The ground-state spin of spins 5/2 on a ring of 14 with second-neighbour bonds

All 14 sites have spin s = 5/2. H = Σ J Sᵢ·Sⱼ over 28 bonds:
J = 1 on the path 1–2–…–14, 1–3, 1–13, 1–14, 2–4, 2–14, 3–5, 4–6, 5–7, 6–8, 7–9, 8–10, 9–11, 10–12, 11–13, 12–14
Without diagonalizing, which total spin from 0 to 35 has the least energy E(S)? M is the total Sᶻ.

Bounds are rounded outwards (lower ones down, upper ones up). Differences and the percentage come from the printed bounds.

Lieb–Mattis fails on the loop 1–2–3–1, with its 3 antiferromagnetic bonds. A best collinear state turns 2, 3, 6, 7, 10, 13 down and frustrates 1–14, 2–3, 4–5, 6–7, 8–9, 9–11, 11–12, 12–14, for an energy −175 + 2×50 = −75 and |M| = 5. Others tie with it at |M| = 0. A matrix-product state certifies E(0) ≤ −112.6. Any sector with a lower bound above that is out.

Split H − 5.75M into solvable pieces and their symmetry images, whose minima add up to a lower bound. S(A) sums the spins on the sites A, and a ⊗ b → c gives the sizes of two spins and of their sum. M′ is a piece's own M:
  0.5 S₁·S₃ − M′ is least at 5/2 ⊗ 5/2 → 1: 0.5×(−7.75) − 1×1 = −4.875 [14 images]
  0.25 S(1,2,3)² − 1.25M′ is least at spin 3/2: 0.25×3.75 − 1.25×(3/2) = −0.9375 [14 images]
Bonds in several pieces get their full J: 2×0.5 = 1 on 1–2, 1–3 (and bonds equivalent by symmetry). The pieces' fields total 3×1.25 + 2×1 = 5.75 on every site. Subtract the squares' s(s+1) terms, 91.875. The sum is −14×4.875 − 14×0.9375 − 91.875 = −173.25, so at M = S, E(S) ≥ −173.25 + 5.75S. That reaches −112.6 at S ≈ 10.55, and excludes S ≥ 11.

A moment bound minimizes ⟨H⟩ requiring only ⟨O†O⟩ ≥ 0 for spin polynomials O of a given degree (at degree 3, scalars and vectors on connected sites), and that S² acts as S(S+1) in the moments used. Optimality adds two facts about a sector's lowest state: ⟨[H, Sᵢ·Sⱼ×Sₖ]⟩ = 0, and ⟨[O, [H, O]]⟩ ≥ 0 for O = Σ c Sᵢ·Sⱼ. Certified bounds on E(S) (costs are for S = 0), with a dash where one wasn't run:
S | multiplets | degree 1 (7 moments, <0.1 s) ≥ | degree 2 (194, 0.2 s) ≥ | + optimality (194, 0.4 s) ≥ | + degree 3 (1063, 3 s) ≥ | trial ≤
0 | 5.6×10⁷ | −137.63 | −114.45 | −114.14 | −113.00 | −112.60
1 | 1.7×10⁸ | −137.19 | −114.02 | −113.69 | −112.60 | −112.02
2 | 2.6×10⁸ | −136.29 | −113.12 | −112.78 | −111.72 | –
3 | 3.4×10⁸ | −134.96 | −111.75 | – | – | –
4 | 4.0×10⁸ | −133.17 | −109.92 | – | – | –
5 | 4.4×10⁸ | −130.94 | −107.63 | – | – | –
6 | 4.5×10⁸ | −128.26 | −104.87 | – | – | –
7 | 4.4×10⁸ | −125.14 | −101.65 | – | – | –
8 | 4.2×10⁸ | −121.57 | −97.96 | – | – | –
9 | 3.8×10⁸ | −117.55 | −93.82 | – | – | –
10 | 3.3×10⁸ | −113.09 | −89.21 | – | – | –
The spins not listed are already excluded.

Degree 1 removes none; degree 2 removes S = 3 to 10; optimality removes none; degree 3 removes S = 2. E(0) is enclosed to 0.4 (0.36% of 112.6). The bounds don't decide between S = 0 and 1. The trial energy for S = 1 is 0.58 above that for 0, and E(1) is enclosed to 0.58.

Uncertified, symmetrized ⟨Sᵢ·Sⱼ⟩ at S = 0 in the last relaxation (trial state in brackets), for one bond of each symmetry class: −1.67 (−1.67) on 1–2, −6.40 (−6.38) on 1–3.